Weighted cluster bounds for the attractive Hubbard model on the stub chain at n = 1

Spin-½ electrons move on an infinite one-dimensional lattice with sites A, B and C in each cell. Each cell's bonds, with the far end's cell offset in brackets, are of two types:
  α (backbone): A–B, B–A(1)
  β (stubs): A–C
Coordination numbers are 3 for A, 2 for B, and 1 for C.

  H = −Σ_bonds t T_ij + Σ_sites (U/2) q_i²,

with T_ij = Σ_σ (c†_iσ c_jσ + h.c.) and q_i = n_i − 1. Here t = 1 and U = −8. There is n = 1 electron per site, and e is the ground-state energy per site. How well do clusters of 2 to 8 sites, and stars, bound e from below?

Bounds are rounded outwards (lower ones down, upper ones up), and levels are rounded down unless marked “about”. Unless stated otherwise, gaps and percentages come from the printed numbers.

Single bonds. Sharing each site's terms equally among its bonds writes H as a sum of two-site operators h.
  α, 2 per cell (1 = A, 2 = B): h = −T_12 − (4/3) q_1² − 2 q_2². Its covalent and even ionic singlets form [[0, −2], [−2, −10/3]]. With N = 0 to 4 electrons the lowest levels are −10/3, −5/3 − (1/3)√10 ≥ −2.7208, −5/3 − (1/3)√61 ≥ −4.2701, −5/3 − (1/3)√10 ≥ −2.7208 and −10/3.
  β, 1 per cell (1 = A, 2 = C): h = −T_12 − (4/3) q_1² − 4 q_2². Its covalent and even ionic singlets form [[0, −2], [−2, −16/3]]. The levels are −16/3, −13/3, −6, −13/3 and −16/3.
The minima add, so e ≥ [2 × (−4.2701) − 6]/3 ≥ −4.8468.

Stars. Give each site its own terms and half of each of its bonds. Its neighbours then enter through a single orbital 2, with hopping ½√(Σt²).
  A: Σt² = 3 × 1², so h = −√0.75 T_12 − 4 q_1², with lowest levels −4, −2 − 0.5√19 ≥ −4.1795, −2 − √7 ≥ −4.6458, −2 − 0.5√19 ≥ −4.1795 and −4 for N = 0 to 4.
  B: Σt² = 2 × 1², so h = −√0.5 T_12 − 4 q_1², with lowest levels −4, −2 − 1.5√2 ≥ −4.1214, −2 − √6 ≥ −4.4495, −2 − 1.5√2 ≥ −4.1214 and −4 for N = 0 to 4.
  C: Σt² = 1², so h = −0.5 T_12 − 4 q_1², with lowest levels −4, −2 − 0.5√17 ≥ −4.0616, −2 − √5 ≥ −4.2361, −2 − 0.5√17 ≥ −4.0616 and −4 for N = 0 to 4.
So e ≥ [−4.6458 − 4.4495 − 4.2361]/3 = −4.4438.

Upper bounds come from trial states. Uncorrelated sites, filled at random so as to minimize just the on-site terms, have energy −4. A BCS state (on-site pair amplitudes up to 0.48) gives e ≤ −4.24477. Matrix-product states of bond dimension 16, 40 and 100 give e ≤ −4.30505, −4.30645 and −4.30662. A gap is the distance from a lower bound to −4.30662, relative to the energy −4 + 4.30662 = 0.30662 gained over the uncorrelated sites.

Anderson's clusters. Averaging a ground state over the lattice's symmetries keeps its energy and gives equivalent terms equal means. So if a cluster operator h has the same total coefficient, for each type of term, as one cell of H, then 3e = ⟨h⟩, which is at least the lowest level λ of h over all sectors of particle number and Sᶻ. Particle–hole symmetry makes a chemical potential unnecessary. A cluster's means refer to the lowest state of h, or to a mixture if there are several. The table gives the lower bound on e when each total is shared equally, and when the shares are optimized. Sites are named by position, so B1 is site B of cell 1.
row | sites | shape | bonds | largest sector | equal weights | optimized | gap | seconds
(a) | A0 B0 C0 | path | 1α 1β | 9 | −4.60057 | −4.60057 | 96% | <0.1
(b) | B0 A1 B1 C1 | star | 2α 1β | 36 | −4.37977 | −4.37977 | 24% | <0.1
(c) | A0 B0 C0 A1 C1 | path | 2α 2β | 100 | −4.40586 | −4.40586 | 32% | <0.1
(d) | A0 B0 A1 B1 C1 | tree | 3α 1β | 100 | −4.43356 | −4.33216 | 8.3% | 0.2
(e) | A0 B0 C0 A1 B1 C1 | tree | 3α 2β | 400 | −4.38494 | −4.32840 | 7.1% | 0.5
(f) | A0 B0 A1 B1 C1 A2 | tree | 4α 1β | 400 | −4.46153 | −4.32444 | 5.8% | 0.2
(g) | B0 A1 B1 C1 A2 B2 C2 | tree | 4α 2β | 1225 | −4.34805 | −4.31515 | 2.8% | 1
(h) | A0 B0 C0 A1 B1 C1 A2 C2 | tree | 4α 3β | 4900 | −4.36132 | −4.31877 | 4.0% | 11
With equal weights (c), (d), (e), (f) and (h) each lose to some smaller cluster. Optimized, (d) with 5 sites beats every equal-weight row.

Number the sites as listed, from 1. Row (d) has bonds α 12 23 34, β 35. Its optimized weights round to
  h = −0.36 T_12 − 1.02 T_23 − 0.62 T_34 − T_35 + 0.08 q_1² − 4.08 q_3² − 3.68 q_2² − 0.32 q_4² − 4 q_5².
With 0, 1, 2, … electrons the lowest levels are about −12.00, −12.12, −12.89, −13.000, −12.996, −13.000, −12.996, −13.000, −12.89, −12.12, −12.00. The proved minimum gives e ≥ −13.00024/3 ≥ −4.33342. A separate certificate, not shown, has less rounded coefficients, and its own minimum over all particle numbers gives −4.33216.

Row (e) has bonds α 12 24 45, β 13 46. Its optimized weights round to
  h = −0.4 T_12 − T_24 − 0.6 T_45 − 0.14 T_13 − 0.86 T_46 + 0.11 q_1² − 4.11 q_4² − 3.67 q_2² − 0.33 q_5² − 1.06 q_3² − 2.94 q_6².
The levels are about −12.00, −12.17, −12.83, −12.983, −12.985, −12.985, −12.985, −12.985, −12.985, −12.983, −12.83, −12.17, −12.00. The proved minimum gives e ≥ −12.98539/3 ≥ −4.32847. A separate certificate with less rounded coefficients gives −4.32840.

Row (f) has bonds α 12 23 34 46, β 35. Its optimized weights round to
  h = −0.38(T_12 + T_46)/2 − 1.62(T_23 + T_34)/2 − T_35 + 0.07(q_1² + q_6²)/2 − 4.07 q_3² − 4(q_2² + q_4²)/2 − 4 q_5².
The levels are about −12.00, −12.06, −12.87, −12.92, −12.970, −12.975, −12.973, −12.975, −12.970, −12.92, −12.87, −12.06, −12.00. The proved minimum gives e ≥ −12.97504/3 ≥ −4.32502. A separate certificate with less rounded coefficients gives −4.32444.

Row (g) has bonds α 12 23 35 56, β 24 57. In its certificate, h is the sum over rows of the coefficient times the average of the operators.
operators | equal share | mean at equal shares (uncertified) | optimized coefficient, rounded
T_ij on α bonds, total −2:
  T_12, T_56 | 1/2 | 0.75 | −0.57
  T_23, T_35 | 1/2 | 0.63 | −1.43
q_i² on B, total −4:
  q_1², q_6² | 2/3 | 0.94 | 0.046
  q_3² | 1/3 | 0.91 | −4.046
The terms that leave no choice add −(T_24 + T_57)/2 − 4(q_2² + q_5²)/2 − 4(q_4² + q_7²)/2.
The levels are about −12.00, −12.07, −12.59, −12.65, −12.945, −12.945, −12.945, −12.945, −12.945, −12.945, −12.945, −12.65, −12.59, −12.07, −12.00. The proved minimum gives e ≥ −12.94544/3 ≥ −4.31515. Equal weights let ⟨T_12⟩ exceed ⟨T_23⟩ by 0.12, and the optimum brings both to about 0.58.

Reweighting (g) gains 0.03290, or 79% of its gap at equal weights. By the unrounded bounds of separate runs, reweighting only q_i² gives 9% of that gain and only T_ij gives 3%.

The gap 0.00853 of (g) splits among the terms of H by the difference of their uncertified means:
term | coefficient per site | mean in the bound | in the best trial state | part of the gap
T_ij on α bonds | −2/3 | 0.5827 | 0.5446 | 0.0254
T_ij on β bonds | −1/3 | 0.6325 | 0.6493 | −0.0056
q_i² on A | −4/3 | 0.8938 | 0.9010 | −0.0096
q_i² on B | −4/3 | 0.9336 | 0.9345 | −0.0012
q_i² on C | −4/3 | 0.9594 | 0.9598 | −0.0005

Result: −4.31515 ≤ e ≤ −4.30662, a gap of 2.8%. The lower bound comes from row (g), as worked above. The best mean-field energy found, −4.24477, is too high by 0.06185 to 0.07038.